The order of the low levels of NeHe¹⁰⁺ at R = 1.25 bohr

Two electrons move in the continuum around fixed nuclei: Ne and He are a distance R apart, where R = 1.25. In atomic units Ĥ = h₁ + h₂ + 1/r₁₂, with h = −∇²/2 − 10/r_Ne − 2/r_He. Energies omit the nuclear repulsion, 20/1.25 = 16. The point group is C∞v, of whose rotations about the z axis only multiples of 45° are used to sort the states. Levels are numbered 1¹Σ⁺, 2¹Σ⁺, … in each sector. How much of their order can be proved?

Bounds are rounded outwards (lower ones down, upper ones up). Gaps come from the printed numbers.

The states of h below −3.6 are counted by the eigenvalues above 1 of its Birman–Schwinger kernel. Expanding that in 1300 Sturmians, with a bound on the rest, shows that eigenvalue number 31 is at most 0.957, so there are only 30: 10×σ + 6×π + 3×δ + φ. Gaussian orbitals |i⟩ approximate those, and 5×σ + 3×π + δ more allow for correlation. Bounds on their residuals prove h ≥ Σ eᵢ|i⟩⟨i| − 3.6(1 − P), where P projects on all 43. These are the main ones used below, with their radius about the centre of charge, their mean inverse distance from each kind of centre (which shows where they sit) and their e:

orbital | √⟨r²⟩ | ⟨1/r_Ne⟩ | ⟨1/r_He⟩ | e
1σ | 0.271 | 10.00 | 0.80 | −51.617
2σ | 0.531 | 2.42 | 1.10 | −14.613
1π | 0.577 | 2.51 | 0.78 | −14.050
3σ | 0.723 | 2.53 | 0.64 | −13.779
4σ | 1.1 | 1.13 | 2.37 | −9.254
2π | 1.1 | 1.14 | 0.99 | −7.400
5σ | 1.2 | 1.13 | 0.73 | −6.950
1δ | 1.1 | 1.15 | 0.69 | −6.900
3π | 1.3 | 1.15 | 0.56 | −6.655
6σ | 1.5 | 1.15 | 0.47 | −6.482

Without repulsion a configuration has its bare energy, the sum of its e. A state with an electron outside P is only known to lie above −51.617 − 3.6 = −55.217, a ceiling on every bound from these orbitals. Bazley's projection restores part of the repulsion: by Cauchy–Schwarz, 1/r₁₂ is at least the operator that is (Q r₁₂ Q)⁻¹ on a set Q of configurations and 0 elsewhere, so that replacement lowers every level. Here Q holds all 1849 products, and the true Ĥ in the same space gives upper bounds (11 s). Each gap is relative to the level's distance below the one-electron ion at −51.600.

level | leading configuration (uncertified) | its bare energy | lower | upper | gap
1¹Σ⁺ | (1σ)² over 99% | −51.617 − 51.617 = −103.234 | −97.564 | −97.098 | 1.0%
1³Σ⁺ | 1σ 2σ 95% | −51.617 − 14.613 = −66.230 | −64.310 | −64.275 | 0.28%
2¹Σ⁺ | 1σ 2σ 96% | −51.617 − 14.613 = −66.230 | −64.066 | −63.978 | 0.71%
1³Π | 1σ 1π 99% | −51.617 − 14.050 = −65.667 | −63.499 | −63.457 | 0.35%
2³Σ⁺ | 1σ 3σ 96% | −51.617 − 13.779 = −65.396 | −63.386 | −63.348 | 0.32%
1¹Π | 1σ 1π 98% | −51.617 − 14.050 = −65.667 | −63.281 | −63.190 | 0.79%
3¹Σ⁺ | 1σ 3σ 97% | −51.617 − 13.779 = −65.396 | −63.126 | −63.029 | 0.85%
3³Σ⁺ | 1σ 4σ 98% | −51.617 − 9.254 = −60.871 | −59.840 | −59.801 | 0.48%
4¹Σ⁺ | 1σ 4σ 97% | −51.617 − 9.254 = −60.871 | −59.780 | −59.722 | 0.71%
2³Π | 1σ 2π 98% | −51.617 − 7.400 = −59.017 | −57.962 | −57.918 | 0.70%
2¹Π | 1σ 2π 97% | −51.617 − 7.400 = −59.017 | −57.939 | −57.887 | 0.83%
4³Σ⁺ | 1σ 5σ 97% | −51.617 − 6.950 = −58.567 | −57.570 | −57.529 | 0.69%
5¹Σ⁺ | 1σ 5σ 97% | −51.617 − 6.950 = −58.567 | −57.533 | −57.479 | 0.92%
1³Δ | 1σ 1δ 98% | −51.617 − 6.900 = −58.517 | −57.445 | −57.394 | 0.88%
1¹Δ | 1σ 1δ 98% | −51.617 − 6.900 = −58.517 | −57.442 | −57.391 | 0.88%
3³Π | 1σ 3π 97% | −51.617 − 6.655 = −58.272 | −57.233 | −57.192 | 0.73%
3¹Π | 1σ 3π 96% | −51.617 − 6.655 = −58.272 | −57.191 | −57.135 | 1.0%
5³Σ⁺ | 1σ 6σ 96% | −51.617 − 6.482 = −58.099 | −57.112 | −57.075 | 0.68%

The same calculation puts every other level at −57.048 or above, so exactly 5·1 + 4·2 + 5·3 + 4·6 = 52 states lie lower, counting each level's spin and spatial degeneracy. The proved order is 1¹Σ⁺ < 1³Σ⁺ < 2¹Σ⁺ < 1³Π < 2³Σ⁺ < 1¹Π < 3¹Σ⁺ < 3³Σ⁺ < 4¹Σ⁺ < {2³Π, 2¹Π} < {4³Σ⁺, 5¹Σ⁺} < {1³Δ, 1¹Δ} < 3³Π < 3¹Π < 5³Σ⁺, with overlapping enclosures in braces. Repulsion puts 2³Σ⁺ below 1¹Π, although 1σ 3σ starts 0.271 above 1σ 1π.

Separate Temple–Lehmann bounds with correlated Gaussians narrow 1¹Σ⁺ to [−97.107725, −97.107684], 1³Σ⁺ to [−64.28110, −64.27765], 2¹Σ⁺ to [−63.9832, −63.9815], 1³Π to [−63.46172, −63.45926] and 3¹Σ⁺ to [−63.0355, −63.0340].

Where one configuration makes up at least half of both a triplet and a singlet of the same symmetry, the best of these enclosures test Hund's rule. The means are those of the pure configuration in each spin:

configuration | levels | ⟨r₁₂⟩ | ⟨1/r₁₂⟩ | singlet − triplet | lower level
1σ 2σ | 1³Σ⁺, 2¹Σ⁺ | 0.596, 0.578 | 2.04, 2.40 | [0.29445, 0.29960] | triplet
1σ 1π | 1³Π, 1¹Π | 0.536, 0.509 | 2.26, 2.61 | [0.17826, 0.27172] | triplet
1σ 3σ | 2³Σ⁺, 3¹Σ⁺ | 0.583, 0.566 | 2.06, 2.46 | [0.3125, 0.3520] | triplet
1σ 4σ | 3³Σ⁺, 4¹Σ⁺ | 1.17, 1.17 | 1.05, 1.13 | [0.021, 0.118] | triplet
1σ 2π | 2³Π, 2¹Π | 1.09, 1.09 | 1.11, 1.15 | [−0.021, 0.075] | undecided
1σ 5σ | 4³Σ⁺, 5¹Σ⁺ | 1.16, 1.16 | 1.06, 1.11 | [−0.004, 0.091] | undecided
1σ 1δ | 1³Δ, 1¹Δ | 1.02, 1.02 | 1.15, 1.15 | [−0.048, 0.054] | undecided
1σ 3π | 3³Π, 3¹Π | 1.16, 1.16 | 1.10, 1.16 | [0.001, 0.098] | triplet